Width of the first band of the optical superlattice −0.8 cos 2x − 1.5 cos 4x

An atom on the infinite line has H = −d²/dx² + V with V = −0.8 cos 2x − 1.5 cos 4x, of period π, in recoil units. Bound the width of band 1, counting the lowest as 1.

Bounds are rounded outwards (lower ones down, upper ones up). Percentages, and bounds on the width for this V, come from the printed numbers.

V is even, so by Floquet theory gap n lies between the levels aₙ and bₙ that grow out of cos nx and sin nx. Band 1 runs from a₀ to min(a₁, b₁), and bounding all three as below shows that these are a₀ and a₁. Adding the amplitudes gives V ≥ v = −2.3.

a₀ is the lowest level among 1, cos 2x, cos 4x, …, where
V × 1 = −0.8 cos 2x − 1.5 cos 4x
V cos 2x = −0.4 − 0.75 cos 2x − 0.4 cos 4x − 0.75 cos 6x
V cos 4x = −0.75 − 0.4 cos 2x − 0.4 cos 6x − 0.75 cos 8x
Twice the mean of f(H − E)g, for f and g up to cos 4x, is the matrix

  [−2E, −0.8, −1.5]
  [−0.8, 3.25 − E, −0.4]
  [−1.5, −0.4, 16 − E]

At E = −0.1722 its pivots in Gaussian elimination (exact in sign) are 0.344, 1.56 and −0.00857. As one is negative, min–max gives a₀ < −0.1722. On the omitted waves H − E ≥ q² + v − E, where q ≥ 6 is the wave number. So the Schur complement is at least the matrix minus Σ uuᵀ/(q² + v − E), with u each wave's column of couplings. For the lower bound take E = −0.173:

omitted | u | denominator
cos 6x | (0, −0.75, −0.4) | 36 − 2.3 + 0.173 = 33.873
cos 8x | (0, 0, −0.75) | 64 − 2.3 + 0.173 = 61.873

The entries that change are
(2, 2): 3.423 − 0.5625/33.873 ≈ 3.4063939
(2, 3): −0.4 − 0.3/33.873 ≈ −0.4088566
(3, 3): 16.173 − 0.16/33.873 − 0.5625/61.873 ≈ 16.1591853

The pivots become 0.346, 1.56 and 0.000102. As none is negative, a₀ ≥ −0.173.

a₁ is the lowest level among cos x, cos 3x, cos 5x, …, where
V cos x = −0.4 cos x − 1.15 cos 3x − 0.75 cos 5x
V cos 3x = −1.15 cos x − 0.4 cos 5x − 0.75 cos 7x
V cos 5x = −0.75 cos x − 0.4 cos 3x − 0.4 cos 7x − 0.75 cos 9x
Up to cos 5x the matrix is

  [0.6 − E, −1.15, −0.75]
  [−1.15, 9 − E, −0.4]
  [−0.75, −0.4, 25 − E]

At E = 0.4196 its pivots are 0.180, 1.25 and −0.0214. As one is negative, a₁ < 0.4196. For the lower bound take E = 0.4192:

omitted | u | denominator
cos 7x | (0, −0.75, −0.4) | 49 − 2.3 − 0.4192 = 46.2808
cos 9x | (0, 0, −0.75) | 81 − 2.3 − 0.4192 = 78.2808

The entries that change are
(2, 2): 8.5808 − 0.5625/46.2808 ≈ 8.568646
(2, 3): −0.4 − 0.3/46.2808 ≈ −0.406482
(3, 3): 24.5808 − 0.16/46.2808 − 0.5625/78.2808 ≈ 24.570157

The pivots become 0.181, 1.25 and 0.0856. As none is negative, a₁ ≥ 0.4192.

So 0.5914 ≤ a₁ − a₀ ≤ 0.5926. With other numbers of waves in each sector:

waves | a₀ | a₁ | uncertainty/width | time
1 | [−0.25, 0.01] | [0.36, 0.61] | 86% | 2 ms
2 | [−0.186, −0.095] | [0.416, 0.446] | 20% | 2 ms
3 | [−0.17300, −0.17224] | [0.41929, 0.41958] | 0.18% | 2 ms
4 | [−0.172957, −0.172910] | [0.4193031, 0.4193114] | 0.0093% | 2 ms
5 | [−0.17295519, −0.17295505] | [0.41930336, 0.41930340] | 3.0×10⁻⁵% | 2 ms

The width therefore lies in [0.59225841, 0.59225859], about 59% of the free value 1 − 0.

A band's Wannier function is centred on x = 0 if its two edges have the same parity, and on π/2 otherwise (Kohn, Zak). Certified with up to 24 waves, and rounded outwards:

band | bottom | top | centre
1 | a₀ ≥ −0.18 | a₁ ≤ 0.42 | 0
2 | b₁ ≥ 1.36 | a₂ ≤ 3.33 | π/2
3 | b₂ ≥ 4.71 | b₃ ≤ 8.99 | 0

Changing one amplitude:

amplitude of cos 4x | width of band 1
1.5 | [0.691, 0.692]
0 | [0.659, 0.660]
−0.75 | [0.629, 0.630]
−1.5 | [0.592, 0.593]
−3 | [0.501, 0.502]
−4.5 | [0.402, 0.403]